Exact dimer ground states of a spin-½ chain with two dimers per cell

Each cell n ∈ ℤ has spins aₙ, bₙ, cₙ and dₙ of length ½ (ħ = 1), in that order. With Tₙ = aₙ + bₙ and Uₙ = cₙ + dₙ,

H = D + λV, D = Σₙ [0.5 Tₙ² + 0.5 Uₙ²], V = Σₙ [dₙ·Tₙ₊₁ + 2 dₙ·Tₙ + bₙ·Uₙ].

Singlets on these dimers have energy 0. Bracket the range −λ₋ ≤ λ ≤ λ₊ in which no state is lower.

Bounds are rounded outwards (lower ones down, upper ones up), but values after ≈ are rounded to the nearest. Percentages come from the printed bounds.

If C is a spin, or a sum of spins, outside a dimer of total spin T, and has length at most ℓ, then −r T²/2 ≤ C·T ≤ ℓ T²/2, with r = 1 for ℓ = ½ and ℓ + 1 otherwise, the triplet being the worst case. H ≥ 0 as long as each dimer's term in D pays for its terms in λV.

For λ > 0, the terms of V, grouped by dimer, obey (dₙ₋₁ + dₙ)·Tₙ + dₙ·Tₙ ≥ −(2 + 1) Tₙ²/2 and bₙ·Uₙ ≥ −Uₙ²/2, so λ₊ ≥ 1/3. H is also the sum of the translates of

0.32 T₁² + 0.18 T₂² + 0.49 U₁² + 0.01 U₂² + λ[d₁·T₂ + 1.72 d₁·T₁ + 0.28 d₂·T₂ + 0.98 b₁·U₁ + 0.02 b₂·U₂],

which on a₁…d₂ first turns negative at |λ| = 0.5536 for total spin 0, 0.5522 for 1, 0.5662 for 2 and 0.6868 for 3 (and no sooner for any other), so λ₊ ≥ 0.552.

Any state with ⟨λV⟩ < 0 wins once |λ| > ⟨D⟩/|⟨V⟩|. Trial states that gained little or nothing are left out. As a product state that repeats every two cells, couple a₁ with b₁ to a singlet, so that ⟨a₁·b₁⟩ = −3/4; likewise b₂ with d₂; couple c₁ + a₂ (spin 1) with d₁ to total spin ½, pointing up, so that, for example, ⟨c₁·d₁⟩ = −1/2, ⟨cᶻ₁⟩ = 1/3 and ⟨dᶻ₁⟩ = −1/6; point c₂ up. Per cell this has ⟨D⟩ = 7/8 and ⟨V⟩ = −11/8, so λ₊ ≤ 7/11 ≈ 0.6364. The best state of a finite run, with singlets elsewhere, gives λ₊ ≤ 0.5820 on c₁…d₂ (total spin 1), 0.5704 on a₁…d₂ (1), 0.5675 on c₁…d₃ (1) and 0.5668 on a₁…d₃ (1). The shares printed above for a₁…d₂ are rounded, so its optimized bound below is higher. Sharing each term among its copies in a cluster, equally or optimally, gives these lower bounds on λ₊:

best cluster tried of each length | equal shares | optimized | short of 0.5668 by | time
d₁…d₂ | 0.462 | 0.462 | 18% | 0.02 s
a₁…b₂ | 0.434 | 0.552 | 2.6% | 0.03 s
a₁…c₂ | 0.434 | 0.552 | 2.6% | 0.03 s
a₁…d₂ | 0.467 | 0.554 | 2.3% | 0.05 s
a₁…a₃ | 0.467 | 0.554 | 2.3% | 0.08 s
a₁…b₃ | 0.4569 | 0.5596 | 1.3% | 0.2 s
a₁…c₃ | 0.4569 | 0.5596 | 1.3% | 0.7 s
a₁…d₃ | 0.513 | 0.5605 | 1.1% | 5 s

So 0.5605 ≤ λ₊ ≤ 0.5668. The lower bound comes from the row a₁…d₃, and the upper from the finite run a₁…d₃, by separate certificates that are not printed.

For λ < 0, the terms of −V, grouped by dimer, obey −(dₙ₋₁ + dₙ)·Tₙ − dₙ·Tₙ ≥ −(1 + 1/2) Tₙ²/2 and −bₙ·Uₙ ≥ −(1/2) Uₙ²/2, so λ₋ ≥ 2/3. H is also the sum of the translates of

(1/3) T₁² + (1/6) T₂² + 0.5 U₁² + λ[d₁·T₂ + 2 d₁·T₁ + b₁·U₁],

which on a₁…b₂ first turns negative at |λ| = 4.1948 for total spin 0, 0.9369 for 1, 0.8687 for 2 and 1.0000 for 3, so λ₋ ≥ 0.868.

As a product state that repeats every cell, couple a₁ + d₁ (spin 1) with c₁ to total spin ½, pointing up, so that, for example, ⟨a₁·c₁⟩ = −1/2, ⟨aᶻ₁⟩ = 1/3 and ⟨cᶻ₁⟩ = −1/6; point b₁ up. Per cell this has ⟨D⟩ = 7/6 and ⟨V⟩ = 43/36, so λ₋ ≤ 42/43 ≈ 0.9767. Finite runs give λ₋ ≤ 0.9414 on c₁…d₃ (total spin 2) and 0.9345 on a₁…d₃ (2). Matrix-product states of bond dimension χ give λ₋ ≤ 1.3376/1.5088 ≤ 0.8866 (χ = 4) and 1.2788/1.4515 ≤ 0.8811 (χ = 8). The shares printed above for a₁…b₂ are rounded, so its optimized bound below is higher. Clusters give these lower bounds on λ₋:

best cluster tried of each length | equal shares | optimized | short of 0.8811 by | time
d₁…d₂ | 0.852 | 0.852 | 3.3% | 0.02 s
a₁…b₂ | 0.767 | 0.8721 | 1.0% | 0.03 s
d₁…b₃ | 0.606 | 0.8722 | 1.0% | 0.03 s
a₁…d₂ | 0.760 | 0.8746 | 0.74% | 0.06 s
d₁…d₃ | 0.852 | 0.8747 | 0.73% | 0.07 s
a₁…b₃ | 0.749 | 0.8770 | 0.47% | 0.2 s
a₁…c₃ | 0.749 | 0.8770 | 0.47% | 0.7 s
a₁…d₃ | 0.812 | 0.8779 | 0.36% | 4 s

So 0.8779 ≤ λ₋ ≤ 0.8811. The lower bound comes from the row a₁…d₃, and the upper from the state with χ = 8, by separate certificates that are not printed.